Anticommutation bounds for the Kitaev model in a field on an 11-site fragment of the honeycomb lattice

With Pauli matrices X, Y, Z on 11 sites, H is the sum of
2XᵢXⱼ on i–j = 1–2, 3–5, 6–7, 9–11
YᵢYⱼ on i–j = 2–3, 4–6, 7–10, 8–9
ZᵢZⱼ on i–j = 2–4, 5–7, 6–9
−Zᵢ on every site
Bound its lowest eigenvalue E₀.

Bounds, including those on the stars' eigenvalues, are rounded outwards (lower ones down, upper ones up). Percentages come from the printed bounds.

The 22 terms alone give E₀ ≥ −4×2 − 18×1 = −26. If strings P anticommute in pairs, (Σ cP)² = Σ c². Split H into such groups, and add up their minima:
  2X₁X₂ + Y₂Y₃ − Z₂ ≥ −√6
  2X₃X₅ − Z₅ ≥ −√5
  2X₆X₇ + Y₇Y₁₀ − Z₇ ≥ −√6
  2X₉X₁₁ + Y₈Y₉ + Z₆Z₉ ≥ −√6
  Y₄Y₆ − Z₄ ≥ −√2
  the 9 terms left, one by one, ≥ −9
So E₀ ≥ −3×√6 − √5 − √2 − 9×1 ≥ −19.999.

Halving some terms between two groups does better:
  X₁X₂ + 0.5Y₂Y₃ + Z₂Z₄ ≥ −1.5
  X₁X₂ − Z₂ ≥ −√2
  X₃X₅ + 0.5Y₂Y₃ − Z₃ ≥ −1.5
  X₃X₅ + Z₅Z₇ ≥ −√2
  X₆X₇ + 0.5Y₄Y₆ − Z₆ ≥ −1.5
  X₆X₇ + 0.5Y₇Y₁₀ − Z₇ ≥ −1.5
  X₉X₁₁ + 0.5Y₈Y₉ + Z₆Z₉ ≥ −1.5
  X₉X₁₁ + 0.5Y₈Y₉ − Z₉ ≥ −1.5
  0.5Y₄Y₆ − Z₄ ≥ −√1.25
  0.5Y₇Y₁₀ − Z₁₀ ≥ −√1.25
  the 4 terms left, one by one, ≥ −4
So E₀ ≥ −6×1.5 − 2×√2 − 2×√1.25 − 4×1 ≥ −18.065.

Or split H into stars, each with the field on a site and half of each of its bonds. Their lowest eigenvalues are at least −1.415 for {1,11}, −1.871 for {2,6,7,9}, −1.5 for {3}, −1.582 for {4}, −1.803 for {5} and −1.119 for {8,10}, so E₀ ≥ −17.437.

From above, take a stabilizer state with Z₃ = Z₄ = Z₅ = Z₈ = Z₁₀ = +1 and X₁X₂ = X₆X₇ = X₉X₁₁ = −1. The other 14 terms average 0, as each anticommutes with one of these (X₃X₅ with Z₃, Y₂Y₃ with Z₃, Y₄Y₆ with Z₄, Y₇Y₁₀ with Z₁₀, Y₈Y₉ with Z₈, Z₂Z₄ with X₁X₂, Z₅Z₇ with X₆X₇, Z₆Z₉ with X₆X₇, …). So E₀ ≤ −3×2 − 5×1 = −11.

A Lanczos vector on 2048 states certifies E₀ ≤ −13.84234. Relative to that upper bound, the groups are 31% off, the stars 26% and the stabilizer state 21%. A moment bound minimizes ⟨H⟩ requiring only ⟨O†O⟩ ≥ 0, for O in the span of 1 and:
  the 33 single Paulis (96 moments after symmetry): E₀ ≥ −17.110, 24% off
  the 22 terms, knowing only which anticommute (Lovász): E₀ ≥ −17.253, 25% off
  the terms, with their true products (213 moments): E₀ ≥ −14.386, 3.9% off
  + all strings on a site or bond (768 moments, 0.3 s): E₀ ≥ −13.899, 0.41% off
  + products of touching terms (983 moments, 0.6 s): E₀ ≥ −13.855, 0.091% off
  + products of any two terms (4985 moments, 42 s): E₀ ≥ −13.84236, <0.001% off

Uncertified means of each type of term:
term | Lovász | last relaxation | a ground state
XX | −0.571 | −0.773 | −0.773
YY | −0.312 | −0.365 | −0.365
ZZ | −0.780 | 0.189 | 0.189
Z | 0.827 | 0.615 | 0.615